Nucleation of superconductivity in a film in a reversing magnetic field

The linearized Ginzburg–Landau operator H = −∂²/∂x² + (−i∂/∂y − A(x))² acts in the continuum strip, with ∂ψ/∂x = ½ψ at x = 0 and ψ = 0 at x = 1. The field B = A′ is 2 for 0 < x < 0.5 and −1 for 0.5 < x < 1, and A(0) = 0. Enclose E, the bottom of the spectrum.

Bounds are rounded outwards (lower ones down, upper ones up), and the parabolas' minima are rounded down. Gaps come from the printed numbers.

Here A = 2x and −x + 1.5 in turn. For ψ = e^(iky)f(x), the potential for f is (A − k)², with lowest level E(k).

From above, take f = 1 − x² on 0 < x < 1.
x | ∫f² | ∫f′² | ∫Af² | ∫A²f²
0 to 0.5 | 203/480 | 1/6 | 37/192 | 407/3360
0.5 to 1 | 53/480 | 7/6 | 61/640 | 1121/13440
The best k is ⟨A⟩ ≈ 0.5400, with energy 2.5000 + 0.3835 − 0.2916 + 0.9375 (the last from the boundary), so E ≤ 3.530.

A ranges from 0 to 1, and beyond those k the potential only rises. In between, E(k) − k² is a minimum of functions linear in k, so it's concave and lies above its chords. Fine step potentials bound E(k) at each node:
k | E(k) ≥ | parabola below E back to the last node (rounded) | its minimum
0 | 3.764 | – | –
1 | 3.659 | k² − 1.1050k + 3.7640 | 3.458 at 0.55
The weakest stretch, 0 to 1, gives E ≥ 3.458.

Finite elements at k = 0.554 give E ≤ 3.462819. Adding nodes where the bound is weakest, with each E(k) bounded to five places:
nodes | weakest k | lower | gap/max abs(B) | seconds
2 | 0.55 | 3.4591 | 0.0019 | 0.02
4 | 0.55 | 3.462721 | 4.9e-5 | 0.04
With 4 nodes, the parabolas stay above the unrounded upper bound outside [0.5, 0.6], so any minimizing k lies there.

At k = 0.554, ⟨x⟩ ≈ 0.32, ⟨(A − k)²⟩ ≈ 0.0894 and E″ ≈ 2.0, and the regions hold 0.7915 and 0.2085 of the state (uncertified).